Positive operators on two qubits: is AB + BA ≥ 0?

X, Y, Z are Pauli matrices, and a string is a product of them. Show that A and B are nonnegative, and decide whether AB + BA ≥ 0, as it would be for numbers.
  (a) A = 8 − 3X₁ + 3X₁X₂ − 4Z₁X₂; B = 9 − 3Z₁X₂ − 2Z₂ − 4Y₁Y₂
  (b) A = 5 − 2X₁ − 2X₁X₂ + Z₁X₂; B = 6 + 4Z₁X₂ + Z₂ + Y₁Y₂
  (c) A = 5 − 3X₁ − X₁X₂ − Z₁X₂; B = 5 − Z₁X₂ + Z₂ + 3Y₁Y₂
  (d) A = 7 − 2X₁ + 3X₁X₂ + 3Z₁X₂; B = 7 − 4Z₁X₂ − Z₂ + 2Y₁Y₂

Bounds are rounded outwards (lower ones down, upper ones up).

(a) A sum Σ aP of mutually anticommuting strings squares to Σ a², so it is at least −√(Σ a²). Splitting the terms into such groups,
  3X₁X₂ − 4Z₁X₂ ≥ −√(9 + 16) = −5
  −3X₁ ≥ −3
and A ≥ 0. Likewise
  −2Z₂ − 4Y₁Y₂ ≥ −√(4 + 16) = −2√5
  −3Z₁X₂ ≥ −3
and B ≥ 6 − 2√5 ≥ 1.52. If A and B commuted, that would settle it. But AB − BA = −18iY₁X₂ + 8iZ₁Y₂ + 18iY₁ + 12iX₁Y₂.

Anticommuting pairs drop out of the symmetric product: AB + BA = 168 + 44X₁Z₂ − 54X₁ + 24Z₁Z₂ + 54X₁X₂ − 120Z₁X₂ − 32Z₂ − 64Y₁Y₂. The question is whether M = AB + BA = 168 + 2H is nonnegative, where H = 22X₁Z₂ − 27X₁ + 12Z₁Z₂ + 27X₁X₂ − 60Z₁X₂ − 16Z₂ − 32Y₁Y₂.

Take the state (unnormalized, with Z = 1 on ↑):
  3|↑↑⟩ + 4|↓↑⟩ − 4|↓↓⟩ on sites 1 and 2, with ⟨X₁⟩ = ⟨X₁Z₂⟩ = ⟨Y₁Y₂⟩ = 24/41, ⟨Z₂⟩ = ⟨Z₁Z₂⟩ = 9/41, ⟨X₁X₂⟩ = −24/41, ⟨Z₁X₂⟩ = 32/41
This gives ⟨H⟩ = 22·(24/41) − 27·(24/41) + 12·(9/41) + 27·(−24/41) − 60·(32/41) − 16·(9/41) − 32·(24/41) = −3492/41 ≤ −85.1707. Then ⟨M⟩ = 168 + 2·(−3492/41) = −96/41 ≤ −2.3414, so the inequality is false. M's least eigenvalue (uncertified) is about −3.239.

(b) Grouping the terms,
  −2X₁X₂ + Z₁X₂ ≥ −√(4 + 1) = −√5
  −2X₁ ≥ −2
and A ≥ 3 − √5 ≥ 0.76. Likewise
  4Z₁X₂ + Z₂ ≥ −√(16 + 1) = −√17
  Y₁Y₂ ≥ −1
and B ≥ 5 − √17 ≥ 0.87. But AB − BA = 16iY₁X₂ − 6iZ₁Y₂ + 16iY₁ + 4iX₁Y₂.

Now AB + BA = 68 − 2X₁Z₂ − 24X₁ + 4Z₁Z₂ − 24X₁X₂ + 52Z₁X₂ + 10Z₂ + 10Y₁Y₂. The question is whether M = AB + BA = 68 + 2H is nonnegative, where H = −X₁Z₂ − 12X₁ + 2Z₁Z₂ − 12X₁X₂ + 26Z₁X₂ + 5Z₂ + 5Y₁Y₂.

Take the state:
  4|↑↑⟩ + 5|↓↑⟩ + 6|↓↓⟩ on sites 1 and 2, with ⟨X₁⟩ = ⟨X₁Z₂⟩ = 40/77, ⟨Z₂⟩ = 5/77, ⟨X₁X₂⟩ = 48/77, ⟨Y₁Y₂⟩ = −48/77, ⟨Z₁X₂⟩ = −60/77, ⟨Z₁Z₂⟩ = 27/77
This gives ⟨H⟩ = −40/77 − 12·(40/77) + 2·(27/77) − 12·(48/77) + 26·(−60/77) + 5·(5/77) + 5·(−48/77) = −2817/77 ≤ −36.5844. Then ⟨M⟩ = 68 + 2·(−2817/77) = −398/77 ≤ −5.1688, so the inequality is false. M's least eigenvalue is about −5.248.

(c) Grouping the terms,
  −3X₁ − Z₁X₂ ≥ −√(9 + 1) = −√10
  −X₁X₂ ≥ −1
and A ≥ 4 − √10 ≥ 0.83. Likewise
  Z₂ + 3Y₁Y₂ ≥ −√(1 + 9) = −√10
  −Z₁X₂ ≥ −1
and B ≥ 4 − √10 ≥ 0.83. But AB − BA = −6iY₁X₂ − 16iZ₁Y₂ − 2iY₁ + 2iX₁Y₂.

Now AB + BA = 52 − 12X₁Z₂ − 30X₁ + 6Z₁Z₂ − 10X₁X₂ − 20Z₁X₂ + 10Z₂ + 30Y₁Y₂. The question is whether M = AB + BA = 52 + 2H is nonnegative, where H = −6X₁Z₂ − 15X₁ + 3Z₁Z₂ − 5X₁X₂ − 10Z₁X₂ + 5Z₂ + 15Y₁Y₂.

Take the state:
  4|↑↑⟩ + 5|↑↓⟩ − |↓↑⟩ + 5|↓↓⟩ on sites 1 and 2, with ⟨X₁⟩ = 42/67, ⟨Z₂⟩ = −33/67, ⟨X₁X₂⟩ = 30/67, ⟨X₁Z₂⟩ = −58/67, ⟨Y₁Y₂⟩ = −50/67, ⟨Z₁X₂⟩ = 50/67, ⟨Z₁Z₂⟩ = 15/67
This gives ⟨H⟩ = −6·(−58/67) − 15·(42/67) + 3·(15/67) − 5·(30/67) − 10·(50/67) + 5·(−33/67) + 15·(−50/67) = −1802/67 ≤ −26.8955. Then ⟨M⟩ = 52 + 2·(−1802/67) = −120/67 ≤ −1.7910, so the inequality is false. M's least eigenvalue is about −2.013.

(d) Grouping the terms,
  3X₁X₂ + 3Z₁X₂ ≥ −√(9 + 9) = −3√2
  −2X₁ ≥ −2
and A ≥ 5 − 3√2 ≥ 0.75. Likewise
  −4Z₁X₂ − Z₂ ≥ −√(16 + 1) = −√17
  2Y₁Y₂ ≥ −2
and B ≥ 5 − √17 ≥ 0.87. But AB − BA = −16iY₁X₂ − 2iZ₁Y₂ + 24iY₁ + 6iX₁Y₂.

Now AB + BA = 74 + 16X₁Z₂ − 28X₁ − 12Z₁Z₂ + 42X₁X₂ − 14Z₁X₂ − 14Z₂ + 28Y₁Y₂. The question is whether M = AB + BA = 74 + 2H is nonnegative, where H = 8X₁Z₂ − 14X₁ − 6Z₁Z₂ + 21X₁X₂ − 7Z₁X₂ − 7Z₂ + 14Y₁Y₂.

Take the state:
  |↑↑⟩ − 4|↑↓⟩ + 4|↓↑⟩ − 3|↓↓⟩ on sites 1 and 2, with ⟨X₁⟩ = 16/21, ⟨Z₂⟩ = −4/21, ⟨X₁X₂⟩ = −19/21, ⟨X₁Z₂⟩ = −8/21, ⟨Y₁Y₂⟩ = −13/21, ⟨Z₁X₂⟩ = 8/21, ⟨Z₁Z₂⟩ = −11/21
This gives ⟨H⟩ = 8·(−8/21) − 14·(16/21) − 6·(−11/21) + 21·(−19/21) − 7·(8/21) − 7·(−4/21) + 14·(−13/21) = −277/7 ≤ −39.5714. Then ⟨M⟩ = 74 + 2·(−277/7) = −36/7 ≤ −5.1428, so the inequality is false. M's least eigenvalue is about −5.438.